Limits on short-range order in an alloy on the hcp lattice

The infinite hcp lattice consists of the integer points (x, y, z) with x − y ≡ 0 mod 3 for even z and x − y ≡ 1 mod 3 for odd z, with metric R² = x² + xy + y² + 2z². A fraction θ of the sites hold solute atoms (n = 1), and the rest host atoms (n = 0). Each symmetry class of pairs has a mean P = ⟨nᵢnⱼ⟩ and a Warren–Cowley parameter α = (P − θ²)/(θ − θ²).

class | R² | example | pairs per site
1 | 3 | (0,0,0) to (1,1,0), Δz = 0 | 3
1′ | 3 | (0,0,0) to (1,0,1), Δz = ±1 | 3
2 | 6 | (0,0,0) to (0,2,1) | 3
4 | 9 | (0,0,0) to (2,1,1), Δz = ±1 | 6

Bound α₄ from both sides, over all arrangements with (θ, α₁, α₁′, α₂) = (1/4, 0.6, −0.3, 0), (1/4, 0.6, 0.4, 0.1), (1/2, −0.1, 0, −0.1), (1/4, 0.4, −0.05, −0.1) or (2/5, 0.35, 0.1, 0.25).

An inequality that holds in every state of a small cluster can be averaged over all the cluster's symmetry images. That makes it a linear constraint on the moments (θ, P₁, P₁′, P₂, P₄) in any configuration, periodic or not. Below, a, b, c, … are the values on a cluster's sites, in order, and brackets give the classes of their pairs. Coexisting domains of periodic structures attain any weighted mean of their moments.

For (1/4, 0.6, −0.3, 0), P = (1 + 3α)/16.
Trivially P₁ ≥ 0, so α₁ ≥ −1/3. Let I be solute atoms only where y + 2z ≡ 0 mod 4 (8-site cell, space group Pmmn), with moments (1/4, 0, 0, 1/6, 1/12). Pure I attains it.
On the pair a (0,0,0), b (1,1,0) [in class 1], L₁ = ⟨a(1−b)⟩ = θ − P₁ ≥ 0.
P₁ = θ − L₁ ≤ 1/4, so α₁ ≤ 1. Let II be the pure host, with moments (0, 0, 0, 0, 0). Let III be the pure solute, with moments (1, 1, 1, 1, 1). The mixture (3/4) II + (1/4) III attains it.

Now fix α₁ = 0.6, so that P₁ = 7/40.
Trivially P₁′ ≥ 0, so α₁′ ≥ −1/3. Let IV be solute atoms only at (5,−4,0), (3,−3,0), (6,−3,0), (1,−2,0), (4,−2,0), (−1,−1,0), (2,−1,0), (5,−1,0), (−3,0,0), (0,0,0), (3,0,0), (−2,1,0), (1,1,0), (4,1,0), (−1,2,0), (2,2,0), (0,3,0), (3,3,0), (1,4,0), (2,5,0), (0,9,0), (1,−9,1), (2,−8,1), (2,−5,1), (0,−4,1), (−8,0,1), (7,0,1), (10,0,1), (8,1,1), (11,1,1), (6,2,1), (−5,3,1), (−4,4,1), (5,4,1), (−3,5,1), (−2,6,1), with periods (0,0,2), (7,7,0), (−7,14,0) (98-site cell, space group P-6m2), with moments (18/49, 25/98, 0, 0, 5/49). Let V be solute atoms only where z ≡ 1 mod 2 (2-site cell, space group P-6m2), with moments (1/2, 1/2, 0, 0, 0). The mixture (71/220) II + (147/220) IV + (1/110) V attains it.
On the equilateral triangle a (0,0,0), b (1,1,0), c (1,0,1) [ab in class 1; ac, bc in 1′], the integer N = a+b−c has ⟨N⟩ = θ and ⟨N²⟩ = 3θ + 2P₁ − 4P₁′, so N(N−1) ≥ 0 gives L₂ = θ + P₁ − 2P₁′ ≥ 0.
P₁′ = (θ + P₁ − L₂)/2 ≤ 17/80, so α₁′ ≤ 4/5. Let VI be solute atoms only where x + y + z ≡ 0 mod 2 (4-site cell, space group Pmmn), with moments (1/2, 1/6, 1/3, 0, 1/3). The mixture (51/80) II + (9/40) VI + (11/80) III attains it.

Now fix α₁′ = −0.3, so that P₁ = 7/40 and P₁′ = 1/160.
Trivially P₂ ≥ 0, so α₂ ≥ −1/3. The mixture (27/80) II + (49/80) IV + (3/160) VI + (1/32) V attains it.
On (0,0,0), (1,1,0), (0,2,1) [ab in 1; bc in 1′; ac in 2], (b+c−a)(b+c−a−1) ≥ 0 gives L₃ = θ − P₁ + P₁′ − P₂ ≥ 0.
P₂ = θ − P₁ + P₁′ − L₃ ≤ 13/160, so α₂ ≤ 1/10. Let VII be solute atoms only at (0,0,0), (0,2,1), with periods (0,0,2), (2,2,0), (−2,4,0) (8-site cell, D0₁₉ order), with moments (1/4, 0, 0, 1/4, 0). Let VIII be solute atoms only where x + y ≡ 0 mod 2 (4-site cell, B19 order), with moments (1/2, 1/6, 1/6, 1/2, 1/6). The mixture (3/8) II + (1/4) VII + (3/80) VIII + (27/80) V attains it.

Now fix α₂ = 0, so that P₁ = 7/40, P₁′ = 1/160 and P₂ = 1/16.
Trivially P₄ ≥ 0, so α₄ ≥ −1/3. Let IX be solute atoms only at (0,0,0), (4,1,0), (−2,4,0), (0,−1,1), (1,0,1), (4,0,1), (3,2,1), (−1,4,1), (5,4,1), with periods (0,0,2), (8,−1,0), (1,7,0) (38-site cell, space group P-6), with moments (9/38, 1/38, 2/19, 0, 0). The mixture (11/32) II + (19/320) IX + (1/4) VII + (111/320) V attains it.
On (0,0,0), (1,1,0), (0,−1,1) [ab in 1; ac in 1′; bc in 4], (a−b+c)(a−b+c−1) ≥ 0 gives L₄ = θ − P₁ + P₁′ − P₄ ≥ 0.
P₄ = θ − P₁ + P₁′ − L₄ ≤ 13/160, so α₄ ≤ 1/10. Let X be solute atoms only where x − y ≡ 0, 4 mod 9 (6-site cell, space group Cmcm), with moments (1/3, 1/9, 0, 1/9, 2/9). Let XI be solute atoms only at (1,−5,0), (0,−3,0), (1,−2,0), (−1,−1,0), (2,−1,0), (0,0,0), (3,0,0), (−2,1,0), (1,1,0), (−1,2,0), (−3,−1,1), (5,1,1), (3,2,1), (1,3,1), (4,3,1), (−1,4,1), (2,4,1), (0,5,1), (3,5,1), (1,6,1), with periods (0,0,2), (−4,8,0), (9,0,0) (48-site cell, space group Pmmn), with moments (5/12, 19/72, 0, 5/36, 5/36). Let XII be solute atoms only where x − y ≡ 0, 3, 7, 10 mod 12 (8-site cell, space group Pmma), with moments (1/2, 1/3, 1/12, 1/4, 1/4). The mixture (67/160) II + (23/160) X + (1/5) XI + (3/40) XII + (13/80) V only reaches 23/270. These bounds on α₄ span 33% of a lone pair's range, −1/3 to 1.

For (1/4, 0.6, 0.4, 0.1), P = (1 + 3α)/16, so P₁ = 7/40, P₁′ = 11/80 and P₂ = 13/160.
On the sites of L₄, (b+c−a)(b+c−a−1) ≥ 0 gives L₅ = θ − P₁ − P₁′ + P₄ ≥ 0.
P₄ = P₁ + P₁′ + L₅ − θ ≥ 1/16, so α₄ ≥ 0. Let XIII be solute atoms only at (2,−1,0), (0,0,0), (4,1,0), (0,−1,1), (1,0,1), (5,1,1), with periods (0,0,2), (3,3,0), (−3,6,0) (18-site cell, space group P6₃/mmc), with moments (1/3, 1/9, 2/9, 1/9, 0). Let XIV be solute atoms only where x − y ≡ 0, 1, 3, 4 mod 12 (8-site cell, space group Pmma), with moments (1/2, 1/3, 5/12, 1/4, 1/4). The mixture (9/20) II + (27/160) XIII + (9/40) XIV + (3/20) V + (1/160) III attains it.
On (0,0,0), (2,1,1), (0,2,1) [bc in 1; ac in 2; ab in 4], (a−b+c)(a−b+c−1) ≥ 0 gives L₆ = θ − P₁ + P₂ − P₄ ≥ 0.
P₄ = θ − P₁ + P₂ − L₆ ≤ 5/32, so α₄ ≤ 1/2. Let XV be solute atoms only where x − y ≡ 0, 1 mod 4 (8-site cell, space group Pmmn), with moments (1/2, 1/3, 1/6, 1/6, 1/3). The mixture (9/16) II + (27/160) VI + (9/80) XV + (3/32) V + (1/16) III attains it. These bounds on α₄ span 38% of a lone pair's range, −1/3 to 1.

For (1/2, −0.1, 0, −0.1), P = (1 + α)/4, so P₁ = 9/40, P₁′ = 1/4 and P₂ = 9/40.
On (0,0,0), (−1,2,0), (2,1,1) [ab in 1; ac, bc in 4], (a+b+c−1)(a+b+c−2) ≥ 0 gives L₇ = 1 − 3θ + P₁ + 2P₄ ≥ 0.
P₄ = (3θ + L₇ − 1 − P₁)/2 ≥ 11/80, so α₄ ≥ −9/20. Let XVI be solute atoms only where y ≡ 0, 1 mod 4 (8-site cell, space group Pbcm), with moments (1/2, 1/6, 1/3, 1/6, 1/6). Let XVII be solute atoms only where x − y ≡ 0, 1, 3 mod 9 (6-site cell, space group Amm2), with moments (1/2, 5/18, 1/3, 2/9, 1/9). The mixture (9/40) VIII + (21/40) XVI + (9/80) XVII + (11/80) V attains it.
On the sites of L₇, (a+b−c)(a+b−c−1) ≥ 0 gives L₈ = θ + P₁ − 2P₄ ≥ 0.
P₄ = (θ + P₁ − L₈)/2 ≤ 29/80, so α₄ ≤ 9/20. Let XVIII be solute atoms only where y + 2z ≡ 0, 1 mod 4 (8-site cell, space group Pnma), with moments (1/2, 1/6, 1/6, 1/3, 1/3). The mixture (21/80) X + (13/40) XVIII + (13/40) VI + (7/80) III attains it. These bounds on α₄ span 45% of a lone pair's range, −1 to 1.

For (1/4, 0.4, −0.05, −0.1), P = (1 + 3α)/16, so P₁ = 11/80, P₁′ = 17/320 and P₂ = 7/160.
Trivially P₄ ≥ 0, so α₄ ≥ −1/3. The mixture (83/320) II + (171/640) IX + (1/8) VII + (9/80) XIII + (151/640) V attains it.
On a (2,−1,0), b (0,0,0), c (3,0,0), d (1,1,0), e (−1,2,0), f (2,2,0), g (0,3,0), k (3,−1,1), l (1,0,1), m (−1,1,1), o (2,1,1), p (0,2,1), r (1,3,1), add these lines, whose means follow the arrows:
  8(l + o + p) + 4(a + b + c + e + f + g) + 2d → 50θ
  4(ac + be + fg) − 2(ad + bd + cd + de + df + dg) − 6(ab + cf + eg) − 8(lo + lp + op) → −42P₁
  4(al + bl + co + ep + fo + gp) → 24P₁′
  5(ao + bp + cl + el + fp + go) + 4(dk + dm + dr) → 42P₂
  −2(am + bk + cr + er + fk + gm) − 9(ap + bo + cp + eo + fl + gl) → −66P₄
  2(km + kr + mr) − 2(ag + bf + ce) → 0, in a further class 6, with R² = 12
Over 2¹³ states the least sum is 0, so L₉ = 25θ − 21P₁ + 12P₁′ + 21P₂ − 33P₄ ≥ 0.
P₄ = (25θ − 21P₁ + 12P₁′ + 21P₂ − L₉)/33 ≤ 787/5280, so α₄ ≤ 457/990. Let XIX be solute atoms only at (1,−2,0), (−1,−1,0), (−3,0,0), (0,0,0), (−2,1,0), (−1,2,0), (3,−1,1), (4,0,1), (2,1,1), (5,1,1), (3,2,1), (1,3,1), with periods (0,0,2), (9,−3,0), (3,6,0) (42-site cell, space group P6₃/m), with moments (2/7, 1/7, 0, 0, 5/42). Let XX be solute atoms only at (0,0,0), (2,2,0), (1,4,0), (1,0,1), (2,1,1), (0,5,1), with periods (0,0,2), (3,3,0), (−3,6,0) (18-site cell, space group P6₃/mmc), with moments (1/3, 1/9, 1/9, 0, 2/9). The mixture (53/160) II + (91/320) XIX + (9/320) X + (9/80) XX + (39/160) XV only reaches 161/360. These bounds on α₄ span 60% of a lone pair's range, −1/3 to 1.

For (2/5, 0.35, 0.1, 0.25), P = (4 + 6α)/25, so P₁ = 61/250, P₁′ = 23/125 and P₂ = 11/50.
On a (1,0,−1), b (2,1,−1), c (0,2,−1), d (4,−2,0), e (2,−1,0), f (0,0,0), g (3,0,0), k (−2,1,0), l (−1,2,0), m (2,2,0), o (0,3,0), p (1,4,0), r (1,0,1), s (2,1,1), t (0,2,1), add:
  6(e + f + g + l + m + o) + 2(a + b + c + r + s + t) → 48θ
  4(eg + fl + mo) − 2(ab + ac + bc + rs + rt + st) − 4(de + dg + fk + kl + mp + op) − 8(ef + gm + lo) → −48P₁
  −2(ae + af + bg + bm + cl + co + er + fr + gs + lt + ms + ot) → −24P₁′
  −3(ag + al + be + bo + cf + cm + es + ft + gr + lr + mt + os) → −36P₂
  4(am + ao + bf + bl + ce + cg + et + fs + gt + ls + mr + or) + 2(ad + ak + bd + bp + ck + cp + dr + ds + kr + kt + ps + pt) → 72P₄
  2(df + dm + ek + gp + ko + lp) − 4(eo + fm + gl) → 0, in class 6
Over 2¹⁵ states the least sum is 0, so L₁₀ = 4θ − 4P₁ − 2P₁′ − 3P₂ + 6P₄ ≥ 0.
P₄ = (4P₁ + 2P₁′ + 3P₂ + L₁₀ − 4θ)/6 ≥ 101/1500, so α₄ ≥ −139/360. Let XXI be solute atoms only where x − y ≡ 0, 7 mod 9 (6-site cell, space group Cmcm), with moments (1/3, 1/9, 1/9, 2/9, 0). Let XXII be solute atoms only where x − y + 2z ≡ 0, 1 mod 4 (8-site cell, space group Pmmn), with moments (1/2, 1/3, 1/3, 1/3, 1/6). The mixture (17/250) II + (9/25) XXI + (9/250) XIII + (51/125) XXII + (16/125) V only reaches −23/60.
On a (2,−1,0), b (0,0,0), c (3,0,0), d (−1,2,0), e (2,2,0), f (0,3,0), g (3,−1,1), k (1,0,1), l (−1,1,1), m (2,1,1), o (0,2,1), p (1,3,1), add:
  4(g + k + l + m + o + p) + 2(a + b + c + d + e + f) → 36θ
  2(ac + bd + ef + gk + gm + kl + lo + mp + op) − 2(km + ko + mo) − 4(ab + ce + df) → 0, in class 1
  2(ag + bl + cg + dl + ep + fp) → 12P₁′
  2(am + bo + ck + dk + eo + fm) → 12P₂
  −5(al + ao + bg + bm + co + cp + dm + dp + eg + ek + fk + fl) → −60P₄
  ad + ae + bc + bf + cf + de − 2(go + kp + lm) → 0, in a further class 4′, with R² = 9
  2(af + be + cd) − 2(gl + gp + lp) → 0, in class 6
Over 2¹² states the least sum is 0, so L₁₁ = 3θ + P₁′ + P₂ − 5P₄ ≥ 0.
P₄ = (3θ + P₁′ + P₂ − L₁₁)/5 ≤ 401/1250, so α₄ ≤ 67/100. The mixture (33/250) II + (63/125) X + (9/50) XX + (3/125) XV + (4/25) III only reaches 2/3. These bounds on α₄ span 63% of a lone pair's range, −2/3 to 1.

The searches whose results were kept took 4 s.